Contact forces on a line: energy bounds for AAAABB with masses 1 : 1

Particles on a continuous line, at zero total momentum, have H = Σpᵢ²/2mᵢ − Σgᵢⱼ δ(xᵢ − xⱼ), with ħ = 1, masses m_A = 1 and m_B = 1, and couplings g_AA = 0, g_AB = 1 and g_BB = 3. Like particles are bosons. Bound the bottom E of the spectrum of AAAABB, and test its stability.

Bounds given as decimals are rounded outwards (lower ones down, upper ones up), and decimal values of ε down. Percentages come from the printed numbers.

Pairs. If the kinetic energy is shared out as Σaᵢⱼpᵢⱼ², with pᵢⱼ conjugate to xᵢ − xⱼ, each attractive pair contributes at least −g²/4a. With μ the reduced mass, the naive a = 1/(10μ) drops the pairs' overall motion, and Hall and Post's a = (mᵢ + mⱼ)/(2μΣm) does not. Their optimized version also mixes spectators' momenta into each pᵢⱼ (particles are numbered alphabetically). Percentages are gaps to the best upper bound, relative to its size.
The attractive pairs AB and BB get a = (1/5, 1/5) and E ≥ 8 × (−5/4) − 45/4 = −85/4 (237%), or a = (1/3, 1/3) and E ≥ 8 × (−3/4) − 27/4 = −51/4 (102%). With p₁₅ = (p₁ − p₅)/2 − (19/74)(p₂ + p₃ + p₄) − (43/148)p₆ and p₅₆ = (p₅ − p₆)/2, the shares can be a = (0.43649, 0.84679), rounded down, and E ≥ −7.240 (15%).

Orderings. Cut space into the orderings of the particles, and split each contact's g into shares y and y′ for the two orderings that meet there. In one ordering, give the particles numbers u that step up by y from left to right. Completing the squares |∂ᵢΨ + 2mᵢuᵢΨ|², with Σmu shifted to 0, absorbs those shares and leaves the energy ε = −2[Σmu² − (Σmu)²/Σm], so E ≥ min ε. One choice is y = g/2. Another is Barta's, 2mᵢuᵢ = −∂ᵢ ln ψ for ψ = exp(−Σκᵢⱼ|xᵢ − xⱼ|) with κ = μg, and then ε is ψ's local energy. Mirror images are counted together.
Here κ = 0 (AA), 1/2 (AB) and 3/2 (BB).
ordering | ε for y = g/2 | 2mu from ψ | its ε
AAAABB | −77/12 | −1, −1, −1, −1, 1/2, 7/2 | −33/4
AAABAB | −4 | −1, −1, −1, −1/2, 0, 7/2 | −31/4
AAABBA | −38/3 | −1, −1, −1, −1/2, 5/2, 1 | −21/4
AABAAB | −11/3 | −1, −1, −3/2, 0, 0, 7/2 | −33/4
AABABA | −20/3 | −1, −1, −3/2, 0, 5/2, 1 | −23/4
AABBAA | −59/4 | −1, −1, −3/2, 3/2, 1, 1 | −17/4
ABAAAB | −8/3 | −1, −5/2, 0, 0, 0, 7/2 | −39/4
ABAABA | −5 | −1, −5/2, 0, 0, 5/2, 1 | −29/4
BAAAAB | −1 | −7/2, 0, 0, 0, 0, 7/2 | −49/4
Halving is limited by AABBAA, where u = (0, 0, 1/2, 2, 5/2, 5/2) and E ≥ −2[67/4 − (15/2)²/6] = −59/4 (134%). Barta's choice is limited by BAAAAB, and gives E ≥ −49/4 (94%).

Best shares. Maximizing min ε, with y + y′ ≥ g at each contact, is a convex problem, whose solution is rounded here. The last column compares its multipliers with the orderings' probabilities in the best one-term trial state, each rounded so that they add up to 1.
ordering | y | ε | probability
AAAABB | 0, 0, 0, 0.502, 1.5 | −6.431 | 0.124 / 0.095
AAABAB | 0, 0, 0.232, 0.498, 1.299 | −6.426 | 0.118 / 0.097
AAABBA | 0, 0, 0.241, 1.5, −0.299 | −6.430 | 0.207 / 0.240
AABAAB | 0, −0.023, 0.768, 0, 1.292 | −6.428 | 0.099 / 0.082
AABABA | 0, −0.025, 0.759, 1.027, −0.292 | −6.426 | 0.177 / 0.202
AABBAA | 0, −0.027, 1.5, −0.027, 0 | −6.432 | 0.118 / 0.151
ABAAAB | −0.268, 1.023, 0, 0, 1.28 | −6.428 | 0.072 / 0.055
ABAABA | −0.28, 1.025, 0, 1.025, −0.28 | −6.423 | 0.066 / 0.067
BAAAAB | 1.268, 0, 0, 0, 1.268 | −6.432 | 0.019 / 0.011
So E ≥ −6.432, and with six decimals in y, E ≥ −6.428 (2.0%, 0.09 s).

Upper bounds. The state exp(−Σ c × gap between neighbours) is continuous if each rate c depends only on the two groups that the gap separates, and an ordering then has weight Π1/c, as does its mirror image.
Barta's ψ has c = 1 (A|AAABB), 7/2 (B|AAAAB), 2 (AA|AABB), 7/2 (AB|AAAB), 4 (BB|AAAA), 3 (AAA|ABB) and 7/2 (AAB|AAB), and the weighted mean of its ε gives E ≤ −6.077. Rates (1.3, 3.2, 2.4, 3.6, 3.7, 3.2, 3.8) give −6.267, and a sum of six such terms gives −6.303 (4.4 s).

Result. The same method bounds the fragments, whose energies are the break-up thresholds. For the whole cluster, −6.428 ≤ E ≤ −6.303. The thresholds obey E(AAABB) ≥ −5.321, E(AABB) + E(AA) ≥ −4.249, E(ABB) + E(AAA) ≥ −3.220 and E(AAAA) + E(BB) ≥ −2.250, and the rest are no lower than the last, so AAAABB is stable by at least 0.98.